Order of two Bloch levels at Γ in a tetragonal lattice with space group P4/ncc

A particle in the infinite continuum has H = −∇² + V, with

V = −0.6 C₁ − 0.3 C₂ + 0.5 C₃
C₁ = cos 2z
C₂ = sin x sin 2z + sin y sin 2z
C₃ = sin 2x cos y sin z − cos x sin 2y sin z

The coordinates are the phases bᵢ·r of the cell's reciprocal basis, so ∇² = ∂x² + ∂y² + 0.25∂z², with energies in units of ħ²b₁²/2m. Reciprocal vectors G = (h, j, l) have integer entries, and |G|² = h² + j² + 0.25l².

At Bloch vector k = (0, 0, 0), sector A is even under (x, y, z) → (x + π, y + π, −z), and odd under (−x + π, y, z + π) and (−y + π, −x + π, z + π). Sector B is odd under (−x + π, y, z + π), (y, x, z + π) and (−x, −y, −z). Bound their lowest levels, E_A and E_B, and Δ = E_B − E_A.

Bounds are rounded outwards (lower ones down, upper ones up). Percentages, and bounds on Δ for this V, come from the printed numbers.

Term by term V ≥ −(0.6×1 + 0.3×2 + 0.5×2) = −2.2, and subdividing the cell proves V ≥ v = −0.849.

Sector A has symmetrized waves of kinetic energy 0.25, 1.25, 2.25, …, of which eight are needed.

function | kinetic energy t | mean square
f₁ = cos z | 0.25 | 1/2
f₂ = sin x sin z + sin y sin z | 1.25 | 1/2
f₃ = cos 3z | 2.25 | 1/2
f₄ = sin x sin 3z + sin y sin 3z | 3.25 | 1/2
f₅ = sin 2x cos y sin 2z − cos x sin 2y sin 2z | 6 | 1/4
f₆ = cos 5z | 6.25 | 1/2
f₇ = sin x sin 5z + sin y sin 5z | 7.25 | 1/2
f₈ = sin 2x cos y sin 4z − cos x sin 2y sin 4z | 9 | 1/4

C₁f₁ = (1/2) f₁ + (1/2) f₃
C₂f₁ = (1/2) f₂ + (1/2) f₄
C₃f₁ = (1/2) f₅
Vf₁ = −0.3 f₁ − 0.15 f₂ − 0.3 f₃ − 0.15 f₄ + 0.25 f₅
C₁f₃ = (1/2) f₁ + (1/2) f₆
C₂f₃ = −(1/2) f₂ + (1/2) f₇
C₃f₃ = −(1/2) f₅ + (1/2) f₈
Vf₃ = −0.3 f₁ + 0.15 f₂ − 0.25 f₅ − 0.3 f₆ − 0.15 f₇ + 0.25 f₈

So f₁ has energy θ = 0.25 − 0.3 = −0.05, and squared couplings (after normalization) w₂ = 0.15² = 0.0225, w₃ = 0.3² = 0.09, w₄ = 0.15² = 0.0225 and w₅ = 0.25²/2 = 0.03125. Orthogonal to f₁ and f₃, H ≥ t + v ≥ 1.25 − 0.849 = 0.401. So E = −0.135 is a lower bound if the Schur complement of H − E on f₁ and f₃ is nonnegative. Each other function lowers that by at most the product of its couplings over t + v − E, which leaves 1/2 × [[a, b], [b, c]], with
a = 0.085 − 0.0225/0.536 − 0.0225/2.536 − 0.03125/5.286 ≥ 0.0282
c = 2.385 − 0.0225/0.536 − 0.03125/5.286 − 0.09/5.536 − 0.0225/6.536 − 0.03125/8.286 ≥ 2.3136
|b| = |−0.3 + 0.0225/0.536 + 0.03125/5.286| ≤ 0.2522
As a > 0 and ac ≥ b², E_A ≥ −0.135. From above, f₁ + u f₃ has energy (−0.05 − 0.6 u + 2.25 u²)/(1 + u²), and u = 0.13 gives E_A ≤ −0.088.

Sector B starts at t = 0.25, 1.25, 2.25, …, of which nine are needed.

function | t | mean square
g₁ = sin z | 0.25 | 1/2
g₂ = sin x cos z + sin y cos z | 1.25 | 1/2
g₃ = sin 3z | 2.25 | 1/2
g₄ = sin x cos 3z + sin y cos 3z | 3.25 | 1/2
g₅ = sin 2x cos y − cos x sin 2y | 5 | 1/2
g₆ = sin 2x cos y cos 2z − cos x sin 2y cos 2z | 6 | 1/4
g₇ = sin 5z | 6.25 | 1/2
g₈ = sin x cos 5z + sin y cos 5z | 7.25 | 1/2
g₉ = sin 2x cos y cos 4z − cos x sin 2y cos 4z | 9 | 1/4

C₁g₁ = −(1/2) g₁ + (1/2) g₃
C₂g₁ = (1/2) g₂ − (1/2) g₄
C₃g₁ = (1/2) g₅ − (1/2) g₆
Vg₁ = 0.3 g₁ − 0.15 g₂ − 0.3 g₃ + 0.15 g₄ + 0.25 g₅ − 0.25 g₆
C₁g₃ = (1/2) g₁ + (1/2) g₇
C₂g₃ = (1/2) g₂ − (1/2) g₈
C₃g₃ = (1/2) g₆ − (1/2) g₉
Vg₃ = −0.3 g₁ − 0.15 g₂ + 0.25 g₆ − 0.3 g₇ + 0.15 g₈ − 0.25 g₉

Here θ = 0.25 + 0.3 = 0.55, and w₂ = 0.15² = 0.0225, w₃ = 0.3² = 0.09, w₄ = 0.15² = 0.0225, w₅ = 0.25² = 0.0625 and w₆ = 0.25²/2 = 0.03125. Keeping g₁ and g₃, with E = 0.253 below 1.25 − 0.849:
a = 0.297 − 0.0225/0.148 − 0.0225/2.148 − 0.0625/3.898 − 0.03125/4.898 ≥ 0.112
c = 1.997 − 0.0225/0.148 − 0.03125/4.898 − 0.09/5.148 − 0.0225/6.148 − 0.03125/7.898 ≥ 1.8134
|b| = |−0.3 − 0.0225/0.148 + 0.03125/4.898| ≤ 0.4457
As a > 0 and ac ≥ b², E_B ≥ 0.253. From above, g₁ + u g₃ has energy (0.55 − 0.6 u + 2.25 u²)/(1 + u²), and u = 0.17 gives E_B ≤ 0.499.

So far 0.341 ≤ Δ ≤ 0.634, which already puts A lower. Now let P project on a sector's n functions of least kinetic energy, listed above or not. Ritz's upper bound ignores the rest. Schur's lower bound keeps the couplings to them, but lowers V to −0.849 among them. Aronszajn's lowers W = V + 0.849 ≥ 0 to WP(PWP)⁻¹PW, and also bounds the second level, which Temple's inequality needs.

sector | n | Ritz (upper) | Schur | Aronszajn | Temple | (upper − best lower)/splitting | time
A | 1 | −0.050 | −0.163 | −0.145 | −0.376 | 18% | 4 ms
A | 4 | −0.098 | −0.116 | −0.115 | −0.137 | 3.2% | 5 ms
A | 9 | −0.11178 | −0.11224 | −0.11222 | −0.11379 | 0.082% | 5 ms
A | 21 | −0.1121695 | −0.1121756 | −0.1121755 | −0.1122233 | 0.0011% | 6 ms
B | 1 | 0.55 | 0.26 | 0.29 | −53.66 | 49% | 5 ms
B | 4 | 0.438 | 0.416 | 0.417 | 0.266 | 3.9% | 4 ms
B | 9 | 0.4248 | 0.4210 | 0.4211 | 0.3871 | 0.69% | 5 ms
B | 21 | 0.42164 | 0.42149 | 0.42149 | 0.41885 | 0.028% | 6 ms
B | 47 | 0.4215089 | 0.4215070 | 0.4215070 | 0.4214397 | 0.00036% | 10 ms

Hence 0.5336765 ≤ Δ ≤ 0.5336844, and A is lower. Among all the levels at this k (uncertified), E_A is band 2 and E_B is band 3.

First-order perturbation theory gives Δ = 0.6. Second order gives −0.05 − 0.0225/1 − 0.09/2 − 0.0225/3 − 0.03125/5.75 ≈ −0.1304 for A, which is provably too low, by about 3.4% of |Δ|. For B it gives 0.55 − 0.0225/1 − 0.09/2 − 0.0225/3 − 0.0625/4.75 − 0.03125/5.75 ≈ 0.4564, which is provably too high, by about 6.5% of |Δ|.

By Hellmann–Feynman, ⟨C⟩ is a level's slope in that term's amplitude. The means in the converged states are uncertified, and the last column is proved.

term | mean in f₁ | in state A | in g₁ | in state B | Δ without the term
C₁ | 1/2 | 0.61 | −1/2 | −0.22 | [−0.0124, −0.0123]
C₂ | 0 | 0.13 | 0 | 0.38 | [0.574, 0.575]
C₃ | 0 | −0.02 | 0 | −0.06 | [0.543, 0.544]

Removing C₁ reverses the order.